Extinction rate of branching run-and-tumble particles

Each site of an infinite chain is empty (0) or holds a particle (moving right, R, or left, L). Strings of adjacent sites change as follows:
R → 0 and L → 0 at rate 1 each
R0 → 0R and 0L → L0 at rate 2 each
R → L and L → R at rate 0.5 each
R0 → RR and 0L → LL at rate 0.25 each
RL → 00 at rate 0.25
RL → LR at rate 0.25
Bound the gap α above the empty state: the supremum of the rates at which the mean particle number decays exponentially from every finite start.

Bounds are rounded outwards (lower ones down, upper ones up). Percentages come from the printed bounds.

Let [w] count the occurrences of a pattern w, with * for any site, and let a prime denote the expected rate of change. Empty sites can be eliminated, as in [R0] = [R] − [RL] − [RR]. Then
[L]′ = −1.25[L] + 0.5[R] − 0.25[LL] − 0.5[RL]
[R]′ = 0.5[L] − 1.25[R] − 0.5[RL] − 0.25[RR]

Lower bounds. These equations need not close. It is enough to find a combination F, at least a multiple of the particle number, with F′ ≤ −γF in every finite configuration; then α ≥ γ.
- F = [L] + [R] has F′ = −0.75[L] − 0.75[R] − 0.25[LL] − [RL] − 0.25[RR]. On the configurations R, L, RR, RL, LR, LL, −F′/F is 0.75, 0.75, 0.88, 1.25, 0.75, 0.88. In general −F′ − 0.75F = 0.25[RR] + [RL] + 0.25[LL] ≥ 0, so α ≥ 0.75.

Upper bounds. Ending the process once its particles span more than 2 sites only speeds the decay. The shapes R, L, RR, RL, LR, LL then have the generator G = [[−1.75,0.5,0.25,0,0,0], [0.5,−1.75,0,0,0,0.25], [2,0,−5.25,0.5,0.5,0], [1,1,0.5,−3.5,0.25,0.5], [1,1,0.5,0,−7.5,0.5], [0,2,0,0.5,0.5,−5.25]]. The vector f = (23, 23, 15, 26, 9, 15) has −Gf = (25, 25, 15.25, 27.75, 6.5, 15.25) ≤ 1.09f, so α ≤ 1.09. Widths 1, 2, 3, 5, 7 with f optimized give 1.25, 1.09, 0.966, 0.865, 0.828 (the last in 2 s).

An F with F′ ≥ −γF likewise gives α ≤ γ. Linear programs over the patterns up to each length, verified in integers, give:
length | α ≥ | α ≤ | seconds
1 | 0.750 | 1.25 | 0.2
2 | 0.775 | 1.09 | 0.2
3 | 0.784 | 0.994 | 0.3
4 | 0.788 | 0.937 | 0.7
5 | 0.789 | 0.897 | 8

So 0.789 ≤ α ≤ 0.828, a width of 4.7% of the upper bound. Counts of single sites reach 91% of the upper bound.